Lowest level of an undecomino with free, attractive and repulsive walls

· A B C ·
· D E F ·
G H I J K

In the union of these 11 unit squares, a particle has the energy ∫|∇ψ|² + ∮αψ², so that ∂ψ/∂n + αψ = 0 on the boundary. Here α = 3 along the left of AD and the right of CF; α = −0.5 along the left of G, the top of G and the right of K; and α = 0 (free, or Neumann) on every other wall. Bound the lowest eigenvalue λ, in the continuum, and decide its sign. Which shared edges matter most to the lower bound?

Bounds are rounded outwards (lower ones down, upper ones up). Gaps and losses come from the printed numbers.

A constant ψ gives λ ≤ (3×4 − 0.5×3)/11 = 21/22. Along a straight run of squares, the energy per unit probability is at least the lowest level of an interval with the same length and end coefficients.

direction | runs | length | α at the ends | level ≥
along x | ABC, DEF | 3 | 3, 3 | 0.741
along x | GHIJK | 5 | −0.5, −0.5 | −0.318
along y | ADH, BEI, CFJ | 3 | 0, 0 | 0
along y | G | 1 | −0.5, 0 | −0.596
along y | K | 1 | 0, 0 | 0

No square's two runs are cheaper than G's, so slicing gives λ ≥ −0.914.

From above, try a piecewise bilinear ψ with these corner values:

 ·  0  1  1  0  ·
 ·  0  1  1  0  ·
20  5  2  1  1  2
14  8  3  1  1  1

Summed over A to K, ∫|∇ψ|² = (6 + 0 + 6 + 76 + 4 + 4 + 756 + 124 + 16 + 0 + 4)/6 = 166 and ∫ψ² = (12 + 36 + 12 + 178 + 58 + 22 + 5328 + 790 + 118 + 36 + 58)/36 = 554/3. The integral of ψ² is 1408/3 where α = −0.5 and 26/3 where α = 3. So λ ≤ −64/277 ≤ −0.2310.

Hersch's method gives each shared edge its own number p, and adds p∫ψ² over that edge to the energy on one side and −p∫ψ² on the other, which changes nothing in total. Each square then separates into intervals with these Robin coefficients at their ends (α at walls), and λ is at least the lowest square's level. The table gives each interval's two coefficients and its ground state, with rounded constants and coordinates measured within the square, and adds up the exact levels, each rounded down.

square | x ends: ground state | y ends: ground state | level ≥
A | (3, −0.2): sin(1.05x + 0.34) | (−1, 0): cosh(1.20(1−y)) | 1.094 − 1.440 = −0.346
B | (0.2, 0.7): cos(0.889x − 0.22) | (−0.9, 0): cosh(1.12(1−y)) | 0.789 − 1.247 = −0.458
C | (−0.7, 3): sin(0.336(1−x) + 0.11) | (−0.5, 0): cosh(0.772(1−y)) | 0.112 − 0.596 = −0.484
D | (3, 0.7): sin(1.53x + 0.47) | (−1.6, 1): cosh(1.63(1−y) + 0.71) | 2.337 − 2.656 = −0.319
E | (−0.7, 0.8): sinh(0.668(1−x) + 1.2) | (−0.5, 0.9): sinh(0.210(1−y) + 0.24) | −0.446 − 0.045 = −0.491
F | (−0.8, 3): sinh(0.340(1−x) + 0.11) | (−0.6, 0.5): cosh(0.643(1−y) + 1.0) | −0.116 − 0.414 = −0.530
G | (−0.5, 1.2): sin(0.285(1−x) + 0.23) | (0, −0.5): cosh(0.772y) | 0.080 − 0.596 = −0.516
H | (−1.2, 0.9): cosh(1.23(1−x) + 0.93) | (0, 1.6): cos(1.01y) | −1.519 + 1.016 = −0.503
I | (−0.9, 0.7): cosh(0.941(1−x) + 0.96) | (0, 0.5): cos(0.653y) | −0.886 + 0.426 = −0.460
J | (−0.7, −0.1): cosh(0.987(1−x) − 0.10) | (0, 0.6): cos(0.705y) | −0.975 + 0.497 = −0.478
K | (0.1, −0.5): cosh(0.719x + 0.14) | (0, 0): 1 | −0.517

Hence λ ≥ −0.530, set by F. Subdividing tightens this. Each row below uses the optimal p on its grid for the lower bound, and Rayleigh–Ritz with piecewise biquadratic functions for the upper one. The best trial state's kinetic energy is 0.843. Graded parts grow as 1:3:5:… from both ends.

parts per side | numbers p | functions | lower | upper | gap/kinetic energy | time
1 | 14 | 61 | −0.509 | −0.379 | 15% | 6 ms
2 equal | 72 | 209 | −0.468 | −0.403 | 7.7% | 10 ms
4 graded | 320 | 769 | −0.436 | −0.417 | 2.3% | 30 ms
8 graded | 1344 | 2945 | −0.4244 | −0.4196 | 0.57% | 0.1 s
16 graded | 5504 | 11521 | −0.4213 | −0.4200 | 0.15% | 0.7 s

The attraction pulls λ below zero, which the bilinear trial state is the first to prove.

The undivided squares give −0.5086 with optimal p. Here one edge at a time is held at p = 0, a plain Neumann cut, and the others are re-optimized.

edge | size of its best p | λ ≥ | loss
G–H | 1.22 | −1.1911 | 0.6825
D–H | 1.68 | −0.6497 | 0.1411
J–K | 0.11 | −0.5956 | 0.0870
H–I | 0.91 | −0.5506 | 0.0420
D–E | 0.76 | −0.5179 | 0.0093
I–J | 0.75 | −0.5144 | 0.0058
B–E | 0.94 | −0.5123 | 0.0037
A–D | 1.07 | −0.5114 | 0.0028
E–I | 0.43 | −0.5113 | 0.0027
E–F | 0.73 | −0.5106 | 0.0020
F–J | 0.68 | −0.5104 | 0.0018
B–C | 0.72 | −0.5095 | 0.0009
C–F | 0.49 | −0.5088 | 0.0002
A–B | 0.22 | −0.5087 | 0.0001

The largest p, 1.68 at D–H, isn't the most needed: its two squares hold 13% of the best trial state, and those of G–H hold 95%.